Heat-bath dynamics of an Ising chain with second-neighbour coupling

Each site of an infinite chain has a spin + or −. A configuration's weight has a factor 1/3 for each pair of equal neighbours, 1/3 for each equal pair at distance 2 and 2 for each + spin. At rate 1 each site is redrawn given all the others. Bound the generator's gap Δ in equilibrium.

All bounds are rounded outwards (lower ones down, upper ones up), and net rates are rounded down. The percentage width comes from the printed bounds, as does the percentage after “at least”, which is rounded down.

Minus the generator is H = Σhᵢ, with projectors hᵢ = 1 − (conditional average over site i). In each context, with a dot for that site, the odds of +:− are
2:81 in ++·++
2:9 in ++·+− ++·−+ +−·++ −+·++
2:1 in ++·−− +−·+− +−·−+ −+·+− −+·−+ −−·++
18:1 in +−·−− −+·−− −−·+− −−·−+
162:1 in −−·−−

Path coupling gives Δ ≥ κ if a one-site difference between two copies always heals faster, by κ, than it spreads. It spreads to a neighbour at the difference of that neighbour's two flip rates. The worst contexts, one for each net rate:
context | healing rate | spreading rates at offsets −2,−1,1,2 | net
++−−·+−−+ | 1 | 16/33, 16/33, 144/3097, 16/33 | −0.502
+++−·−+−+ | 1 | 16/33, 16/33, 16/57, 16/57 | −111/209
++++·−−++ | 1 | 144/913, 16/33, 16/33, 16/33 | −559/913
+++−·−++− | 1 | 16/33, 16/33, 16/33, 16/57 | −461/627
+++−·−+++ | 1 | 16/33, 16/33, 16/33, 16/33 | −31/33
So it fails.

H² is H plus anticommutators, and only nearby ones can be negative. They obey {hᵢ,hⱼ} ≥ −c(hᵢ + hⱼ), with c the largest canonical correlation below 1 between the two sites, given the rest. The leading cases at each distance, one for each nonzero value:
context | joint weights | c²
++··++ | [[4,162], [162,729]] | 23328²/(166·891·166·891) = 20736/833569
++··+− | [[4,18], [162,81]] | 2592²/(22·243·166·99) = 768/10043
++··−+ | [[4,18], [18,9]] | 288²/(22·27·22·27) = 256/1089
++··−− | [[4,2], [18,1]] | 32²/(6·19·22·3) = 256/1881
+−··−+ | [[36,18], [18,1]] | 288²/(54·19·54·19) = 256/3249
+−··−− | [[324,18], [162,1]] | 2592²/(342·163·486·19) = 768/58843
−−··−− | [[2916,162], [162,1]] | 23328²/(3078·163·3078·163) = 20736/9591409
++·+·++ | [[4,162], [162,729]] | 23328²/(166·891·166·891) = 20736/833569
++·+·+− | [[4,18], [162,81]] | 2592²/(22·243·166·99) = 768/10043
++·+·−− | [[4,2], [162,9]] | 288²/(6·171·166·11) = 768/17347
++·−·++ | [[4,18], [18,9]] | 288²/(22·27·22·27) = 256/1089
++·−·+− | [[4,2], [18,1]] | 32²/(6·19·22·3) = 256/1881
++·−·−− | [[36,2], [162,1]] | 288²/(38·163·198·3) = 768/34067
+−·−·+− | [[36,18], [18,1]] | 288²/(54·19·54·19) = 256/3249
So c ≤ 16/33 and 16/33 at distances 1 and 2: H² ≥ (1 − 2Σc)H has coefficient −31/33 and fails.

The transfer matrix on ++, +−, −+, −− is [[2,9,0,0], [0,0,6,3], [6,3,0,0], [0,0,18,1]]/9. From 729x⁴ − 243x³ − 144x² − 432x − 256 = 0 its top eigenvalue is 1.164, with left vector (1, 1.264, 1.412, 0.4003) and right (1, 0.9414, 0.8426, 1.601). Unrounded, these give P(+++) = 0.0475, P(++−) = 0.2012, P(+−+) = 0.1518, P(+−−) = 0.1442, P(−++) = 0.2012, P(−+−) = 0.0947, P(−−+) = 0.1442, P(−−−) = 0.0152.

Upper bounds. A test function Σₓe^(ikx)uₓ gives Δ ≤ f/S, its Dirichlet form over its variance, per site. Below, [w] is 1 where the string w occurs and 0 elsewhere. For u = spin at k = π/2, f sums probability × rate × |change|² over one direction of each move that contributes: ++(−→+)++ 0.0702 × 2/83 × 4; ++(−→+)+− 0.0330 × 2/11 × 4; ++(−→+)−+ 0.0887 × 2/11 × 4; ++(−→+)−− 0.00936 × 2/3 × 4; −+(−→+)++ 0.0330 × 2/11 × 4; −+(−→+)+− 0.0155 × 2/3 × 4; −+(−→+)−+ 0.0417 × 2/3 × 4; −+(−→+)−− 0.00441 × 18/19 × 4; +−(−→+)++ 0.0887 × 2/11 × 4; +−(−→+)+− 0.0417 × 2/3 × 4; +−(−→+)−+ 0.0125 × 2/3 × 4; +−(−→+)−− 0.00131 × 18/19 × 4; −−(−→+)++ 0.00936 × 2/3 × 4; −−(−→+)+− 0.00441 × 18/19 × 4; −−(−→+)−+ 0.00131 × 18/19 × 4; −−(−→+)−− 0.000139 × 162/163 × 4. S is the Fourier sum of the covariances at all distances, and both come from unrounded values. The best few distinct bounds from each length of string, with k the best multiple of π/2 or π/3 for each u:
u | mean | covariance at distance 0, 1, … | k | S | f | Δ ≤
spin | 0.0893 | 0.992, −0.192, −0.390 | π/2 | 1.98 | 0.575 | 0.291
[++] | 0.249 | 0.187, −0.0144, −0.0528 | π/2 | 0.3542 | 0.1569 | 0.443
[+−] | 0.296 | 0.208, −0.0876, −0.0390 | 2π/3 | 0.406 | 0.198 | 0.488
[++−] | 0.201 | 0.161, −0.0405, −0.0405 | π/2 | 0.2802 | 0.1448 | 0.517
[+−+] | 0.152 | 0.129, −0.0230, 0.00188 | 2π/3 | 0.2155 | 0.1228 | 0.570
[−++−] | 0.163 | 0.136, −0.0265, −0.0265, 0.0194 | 2π/3 | 0.2162 | 0.1149 | 0.532
Optimizing u on 3, 4, 5, 7, 9 sites (4, 8, 16, 64, 256 parameters, 0.8 s) gives Δ ≤ 0.221, 0.219, 0.2167, 0.2162, 0.2162 at k = 7π/12.

Lower bounds. Let εₘ be the least nonzero level of m consecutive terms with the worst fixed boundary. Terms more than 2 apart commute, so their products are ≥ 0, and ‖h‖ ≤ 1. Squaring the block and adding its translates, as Knabe did, then gives Δ ≥ (mεₘ − 2²)/(m − 2), which no length below makes positive. A semidefinite program also finds a γ for which H² − γH splits into positive m-term pieces and positive distant products, so Δ ≥ γ.
m | largest matrix | εₘ ≥ | that boundary | unknowns in the program | γ | seconds
3 | 8 | 0.5241 | +−…−+ | 96 | 0.121 | 0.09
4 | 16 | 0.3713 | +−…−+ | 448 | 0.181 | 0.2
5 | 32 | 0.3822 | −+…+− | 1920 | 0.197 | 2
6 | 64 | 0.3140 | +−…+− | 7936 | 0.2066 | 94
7 | 128 | 0.3174 | ++…+− | – | not run | 0.2
8 | 256 | 0.2772 | +−…−+ | – | not run | 0.9

So 0.2066 ≤ Δ ≤ 0.2162, a width of 4.4% of the upper bound. The level ε₈ exceeds Δ by at least 28%.